Casimir bounds for Fe₁₅ as a centred cube with capped faces and no cube edges

All 15 sites are Fe³⁺ (s = 5/2). H = Σ J Sᵢ·Sⱼ over 32 bonds (model values, cm⁻¹):
J = 60 on 1–15, 2–15, 3–15, 4–15, 5–15, 6–15, 7–15, 8–15
J = 50 on 1–9, 1–11, 1–13, 2–10, 2–11, 2–13, 3–9, 3–12, 3–13, 4–10, 4–12, 4–13, 5–9, 5–11, 5–14, 6–10, 6–11, 6–14, 7–9, 7–12, 7–14, 8–10, 8–12, 8–14
Bound E₀, the lowest of its 4.7×10¹¹ energies, by splitting H into solvable pieces.

Bounds, including those in the coupled state's steps, are rounded outwards (lower ones down, upper ones up). Gaps, the slack and its shares come from the printed numbers.

If H is a sum of pieces, E₀ is at least the sum of their lowest eigenvalues. S(A) sums the spins on the sites A, so S(A)² = Σ s(s+1) + 2Σ Sᵢ·Sⱼ. Two such spins of sizes a and b, coupled to c (written a ⊗ b → c), have S(A)·S(B) = [c(c+1) − a(a+1) − b(b+1)]/2. Images are under the 48 symmetries generated by (3 5)(4 6)(11 13)(12 14), (2 3)(6 7)(9 11)(10 12) and (1 2)(3 4)(5 6)(7 8)(9 10).

Minimizing each bond, E₀ ≥ −24×50×(5/2)×(5/2 + 1) − 8×60×(5/2)×(5/2 + 1) = −14700. That would need S₁₅·S(1…8) = −8×8.75 = −70, below its minimum −52.5.

A star is a site with some of its neighbours. A linear program shares the couplings among stars:
  60 S₁₅·S(1…8) ≥ −60×(5/2)×(20 + 1) = −3150
  50 S₉·S(1,3,5,7) ≥ −50×(5/2)×(10 + 1) = −1375 [6 images]
So E₀ ≥ −3150 − 6×1375 = −11400. Bicliques such as S(9,15)·S(1,3,5,7) gain nothing.

Any state's mean energy bounds E₀ from above. A collinear state with 9…15 down satisfies every bond and gives −8×375 − 24×312.5 = −10500. In a coupled state Sᵢ acts as gᵢS(A) (projection theorem), with g = 1 at first. Joining A to B adds the energy K times the product S(A)·S(B), where K = Σ J gᵢgⱼ over the bonds between them:
  Align S(1,3,5,7) to 10: g = 1/4.
  Align S(2,4,6,8) to 10: g = 1/4.
  Align S(10…15) to 15: g = 1/6.
  S(1,3,5,7) with S₉, 10 ⊗ 5/2 → 15/2: product (63.75 − 110 − 8.75)/2 = −27.5, K = 4×50×(1/4) = 50, energy −1375; g scales by (110 − 27.5)/63.75 = 22/17 and −5/17.
  S(1,3,5,7,9) with S(2,4,6,8), 15/2 ⊗ 10 → 35/2: product (323.75 − 63.75 − 110)/2 = 75, K = 0, energy 0; g scales by (63.75 + 75)/323.75 = 3/7 and 4/7.
  S(1…9) with S(10…15), 35/2 ⊗ 15 → 5/2: product (8.75 − 323.75 − 240)/2 = −277.5, K = 8×50×(33/238)×(1/6) + 4×60×(33/238)×(1/6) + 12×50×(1/7)×(1/6) + 4×60×(1/7)×(1/6) = 4140/119, energy < −9654.
So E₀ ≤ −1375 − 9654 = −11029, with S = 5/2.

method | certified E₀ | relative gap to −11225.1
32 bonds | ≥ −14700 | 31%
+ 401 stars | ≥ −11400 | 1.6%
+ 90 bicliques | ≥ −11400 | 1.6%
+ mixtures of S(A)², S(B)², S(A)·S(B) on pairs, ≤ 6 connected sites, stars or bicliques (0.1 s) | ≥ −11400 | 1.6%
SDP, ⟨O†O⟩ ≥ 0 for O linear in the spins (9 moments, <0.1 s) | ≥ −14701 | 31%
SDP, O quadratic (201 moments, 0.2 s) | ≥ −11232.6 | 0.067%
collinear | ≤ −10500 | 6.5%
coupled | ≤ −11029 | 1.7%
matrix-product state (80 multiplets kept, S = 5/2, 8 s) | ≤ −11225.1 | 0

Uncertified ⟨Sᵢ·Sⱼ⟩, averaged over images, in the matrix-product state (coupled state in brackets): −6.76 (−6.59) on 1–9, −6.50 (−6.51) on 1–15. The last split's slack, −11225.1 + 11400 = 174.9, divides among its pieces by how far their means in that state (from unrounded correlations) exceed their minima:
piece | mean | minimum | share with images
50 S₉·S(1,3,5,7) | −1351.2 | −1375 | 82%
60 S₁₅·S(1…8) | −3118 | −3150 | 18%